SU(2) electrons at fillings 1/2, 4/5 and 4/3 of the n = 1 Landau level, in an inversion layer

Electrons with two degenerate flavours on the infinite plane are confined to the n = 1 Landau level, with ν particles per flux quantum. Lengths are in magnetic lengths ℓ, and energies in e²/ℓ. The Coulomb law is averaged over a frozen Fang–Howard profile of density ∝ z² exp(−z/0.4). The pair potential v(r) has the transform v̂(k) = (2π/k)(8 + 3.6k + 0.48k²)/(8(1 + 0.4k)³). The level's form factor is F = 1 − (1/2)x, with x = k². We bound ε, the least interaction energy per particle less the uniform mean field, over all flavour states, in this projected model.

Bounds are rounded outwards: lower ones and their terms down, and upper ones (the trial states' energies) up. Gaps and percentages come from the printed numbers.

The guiding centres Rⱼ have a structure factor s = ⟨|Σⱼ exp(ik·Rⱼ)|²⟩/N ≥ 0, averaged over angles and without the mean density's peak. Write x = k² and [f] = ∫s f exp(−x/2) dx. A particle has on average aₘ = 2ν − 2(−1)ᵐ + [Lₘ] ≥ 0 partners of relative angular momentum m, with Laguerre's Lₘ(x). Swapping a pair's flavours gives −(−1)ᵐ, so the SU(2) generators' structure factor, also nonnegative, has moments [Lₘ]′ = 3 − (3/2)aₘ for even m and −3 + (1/2)aₘ for odd m. Pairs of holes can't be negative in number either, so aₘ ≥ 12 − 12/ν for odd m and 4 − 4/ν for even m. With U = (1 − (1/2)x)² v̂/(4π), ε = ε₀ + [U]/2, where ε₀ = −½∫U exp(−x/2) dx = −0.301244, rounded down. Since s ≥ 0, any W ≤ U has [W] ≤ [U], and any Y ≥ 0 has [Y] ≥ 0. A certificate is a W whose moment the constraints bound from below. Interval arithmetic proves each inequality for all x > 0.

ν = 1/2.
W = 0.0293L₀ + 0.0279L₂ + 0.0052L₃ = 0.0624 − 0.0714x + 0.0435x²/2 − 0.0052x³/6 ≤ U

x | 0.5 | 1 | 2.1 | 4 | 7 | 9.9 | 15
U | 0.2540 | 0.0688 | 0.0004 | 0.0917 | 0.3536 | 0.6477 | 1.199
W | 0.0320 | 0.0119 | 0.0004 | 0.0693 | 0.3311 | 0.6463 | 0.9602

So [W] = 0.104 − 0.1248ν + 0.0293a₀ + 0.0279a₂ + 0.0052a₃, and ε ≥ −0.30125 + 0.02080 = −0.28045.

ν = 4/5.
W = 0.01527L₀ − 0.000005L₁ + 0.015515L₂ − 0.000005L₃ − 0.00003L₄ + 0.000295L₅ = 0.03104 − 0.032365x + 0.01827x²/2 − 0.002825x³/6 + 0.001445x⁴/24 − 0.000295x⁵/120 ≤ U
Y = 0.00002L₀ − 0.00001L₁ + 0.00001L₂ − 0.00001L₃ + 0.00002L₄ − 0.00001L₅ = 0.00002 − 0.00001x + 0.00003x³/6 − 0.00003x⁴/24 + 0.00001x⁵/120 ≥ 0

x | 0.5 | 1 | 2 | 4 | 7.2 | 10 | 15.2
U | 0.2540 | 0.0688 | 0 | 0.0917 | 0.3731 | 0.6582 | 1.222
W | 0.0171 | 0.0074 | −0.00003 | 0.0305 | 0.2101 | 0.5063 | 1.215
Y | 0.00002 | 0.00001 | 0.00002 | 0.0001 | 0.0001 | 0.0008 | 0.0183

So [W] − [Y]′ = 0.0607 − 0.06208ν + 0.0153a₀ + 0.01553a₂ + 0.0003a₅, and ε ≥ −0.30125 + 0.00551 = −0.29574.

ν = 4/3.
W = 0.02565L₀ + 0.0247L₂ + 0.0035L₃ = 0.05385 − 0.0599x + 0.0352x²/2 − 0.0035x³/6 ≤ U
Y = 0.0001L₀ ≥ 0

x | 0.5 | 1 | 2.1 | 4 | 7 | 12.7
U | 0.2540 | 0.0688 | 0.0004 | 0.0917 | 0.3536 | 0.9472
W | 0.0282 | 0.0110 | 0.0003 | 0.0585 | 0.2969 | 0.9369
Y | 0.0001 | 0.0001 | 0.0001 | 0.0001 | 0.0001 | 0.0001

So [W] − [Y]′ = 0.0108 + 0.0258(a₀ − 1) + 0.0247(a₂ − 1) + 0.0035(a₃ − 3), and ε ≥ −0.30125 + 0.00540 = −0.29585.

Upper bounds come from Hartree–Fock states with full flavours and one partly filled. Uniform occupation f of a flavour gives its particles fε₀.

State | ν = 1/2 | ν = 4/5 | ν = 4/3
uniform occupation | −0.1506 | −0.2409 | −0.2510
stripes | −0.2509 (period 5.1) | −0.2767 (period 5.6) | −0.2835 (period 5.1)
triangular Wigner crystal | −0.2495 | −0.2839 (of holes) | −0.2863
triangular crystal of 2-particle bubbles | −0.2549 | −0.2743 (of holes) | −0.2855
triangular crystal of 3-particle bubbles | −0.2514 | – | −0.2798

Optimized lower bounds follow, first from the pair constraints up to a given m, and last with one group of them left out.

Constraints | ν = 1/2 | ν = 4/5 | ν = 4/3 | Time
s ≥ 0 alone | −0.3013 | −0.3013 | −0.3013 | –
m ≤ 1 | −0.3013 | −0.3013 | −0.3013 | 0.04 s
m ≤ 3 | −0.2804 | −0.2966 | −0.2957 | 0.06 s
m ≤ 5 | −0.2804 | −0.2957 | −0.2957 | 0.07 s
m ≤ 7 | −0.2804 | −0.2957 | −0.2957 | 0.1 s
m ≤ 11 | −0.2804 | −0.2956 | −0.2957 | 0.1 s
m ≤ 15 | −0.2803 | −0.2956 | −0.2957 | 0.2 s
m ≤ 19 | −0.2803 | −0.2954 | −0.2957 | 0.3 s
m ≤ 19 without aₘ ≥ 0 | −0.3013 | −0.3013 | −0.2957 | –
m ≤ 19 without the flavour channel | −0.2803 | −0.2956 | −0.2957 | –
m ≤ 19 without hole pairs | – | – | −0.3013 | –

With gaps relative to the best trial energy:
At ν = 1/2, −0.2803 ≤ ε ≤ −0.2549 (10%); at maximal polarization, the pair constraints of the one partly filled flavour give ε ≥ −0.2800.
At ν = 4/5, −0.2954 ≤ ε ≤ −0.2839 (4.1%); at maximal polarization, the pair constraints of the one partly filled flavour give ε ≥ −0.2880.
At ν = 4/3, −0.2957 ≤ ε ≤ −0.2863 (3.3%); at maximal polarization, the pair constraints of the one partly filled flavour give ε ≥ −0.2931.

The first amplitudes at the relaxations' optima are uncertified, and 0 means under 0.0005.

m | 0 | 1 | 2 | 3 | 4 | 5 | 6 | 7
pseudopotential Vₘ | 0.478 | 0.374 | 0.353 | 0.289 | 0.250 | 0.224 | 0.204 | 0.189
ν = 1/2: aₘ with pair constraints | 0 | 1.38 | 0 | 0 | 0.24 | 5.49 | 0 | 1.06
in the best trial state | 0 | 1.45 | 0 | 1.64 | 0 | 2.28 | 0 | 2.47
ν = 4/5: aₘ with pair constraints | 0 | 3.07 | 0 | 1.03 | 3.93 | 0.41 | 0.08 | 4.77
in the best trial state | 0 | 3.00 | 0 | 3.04 | 0 | 3.18 | 0 | 3.35
ν = 4/3: aₘ with pair constraints | 1.00 | 4.19 | 1.00 | 3.00 | 2.72 | 4.08 | 1.00 | 3.75